A strict-correlation bound on the ground state of four electrons hopping on 5 sites of a triangular lattice

A finite lattice model has four spin-½ electrons, at most two per site. Along two unit vectors at 60°, the sites are A (1,0), B (2,0), C (1,1), D (0,2), E (0,3):

  A B
   C
  D
   E

The Coulomb pair energy 36/r is rounded to w = 36, 21, 18, 14 at squared distances r² = 1, 3, 4, 7. A pair on one site has w = 50. A neutralizing background, −(4/5)Σ_j w_ij, gives the rounded site energies v = A −126, B −123, C −143, D −129, E −108. With n_i counting the particles on site i, the Hamiltonian is Ĥ = T + Σ v_i n_i + W, where W is the total repulsion and T hops with amplitude −t = −10 along the bonds AB, AC, BC, CD, DE. E₀ is its lowest eigenvalue.

Bounds are rounded outwards (lower ones down, upper ones up). Gaps come from the printed numbers.

The pair energies are
   A  B  C  D  E
A 50 36 36 21 14
B    50 36 18 14
C       50 36 21
D          50 36
E             50

Upper bounds. Without hopping, the best configuration (list of occupied sites) is ABDE, with repulsion 36 + 21 + 14 + 18 + 14 + 36 = 139 and site energy −486, so E₀ ≤ −347. A trial vector from diagonalizing 100 states of least |S_z| gives E₀ ≤ −398.89, with ⟨n⟩ = A 0.76, B 0.77, C 0.62, D 1.07, E 0.78. Gaps are relative to the 51.89 that hopping gains.

Lower bounds. For any potential u, Ĥ = (T + Σ (v_i + u_i) n_i) + (W − Σ u_i n_i). The first part describes free fermions, and is at least the sum of its lowest filled levels, which are rounded down here. The second is classical, and is at least its minimum over the 45 configurations.
1. Take u = 0. The filled levels sum to −2·156.22 − 2·133.51 = −579.46. The classical minimum is 139, at ABDE. So E₀ ≥ −440.46 (gap 80%).
2. Take u = −v, which leaves bare hopping. The filled levels sum to −2·22.15 − 2·10.00 = −64.30. The classical minimum is 139 − 486 = −347, at ABDE. So E₀ ≥ −411.30 (gap 24%).
3. Take the mean field of the trial occupations, Σ_{j≠i} w_ij ⟨n_j⟩ + 25⟨n_i⟩, rounded and shifted: u = (10, 7, 33, 15, 0). The filled levels sum to −2·135.83 − 2·122.41 = −516.48. The classical minimum is 178 − 76 = 102, at ACCE. So E₀ ≥ −414.48 (gap 30%).
4. Maximize over u, which is Kohn–Sham theory with the strictly correlated functional, and round: u = (17, 14, 39, 25, 0). The filled levels sum to −2·128.99 − 2·116.63 = −491.24. The classical minimum is 164 − 81 = 83, at ABDD (tied with ABDE, ACCE, ACDE and BCDE). So E₀ ≥ −408.24 (gap 18%).

Before u is rounded, mixtures of the free ground states and of the classical minima share one density, A 0.75, B 0.75, C 0.61, D 0.89, E 1.00 (uncertified). The determinant of the filled levels is itself a trial state, with energy at most −395.4. The gap of 9.35 has two sources: the trial vector lies 2.31 above step 4's sum of levels and 7.04 above its classical minimum. Eight of the vector's likeliest configurations are
configuration | repulsion W | Σu | W − Σu above its minimum | probability
ABDE | 36 + 21 + 14 + 18 + 14 + 36 = 139 | 56 | 0 | 0.170
BCDE | 36 + 18 + 14 + 36 + 21 + 36 = 161 | 78 | 0 | 0.113
ACDE | 36 + 21 + 14 + 36 + 21 + 36 = 164 | 81 | 0 | 0.113
ABDD | 36 + 21 + 21 + 18 + 18 + 50 = 164 | 81 | 0 | 0.093
BBDE | 50 + 18 + 14 + 18 + 14 + 36 = 150 | 53 | 14 | 0.053
AADE | 50 + 21 + 14 + 21 + 14 + 36 = 156 | 59 | 14 | 0.052
BCDD | 36 + 18 + 18 + 36 + 36 + 50 = 194 | 103 | 8 | 0.043
ACDD | 36 + 21 + 21 + 36 + 36 + 50 = 200 | 106 | 11 | 0.038

Changing the hopping, with u optimized anew and each gap relative to that hopping's gain:
t | E₀ ≥, with u = 0 | E₀ ≥, best u | E₀ ≤ | gap
1 | −405.4 | −352.11 | −348.54 | 232%
2 | −406.5 | −357.94 | −352.40 | 103%
8 | −429.8 | −395.48 | −386.53 | 23%
10 | −440.5 | −408.24 | −398.89 | 18%
20 | −499.2 | −472.21 | −462.00 | 8.9%
80 | −879.5 | −857.71 | −846.61 | 2.2%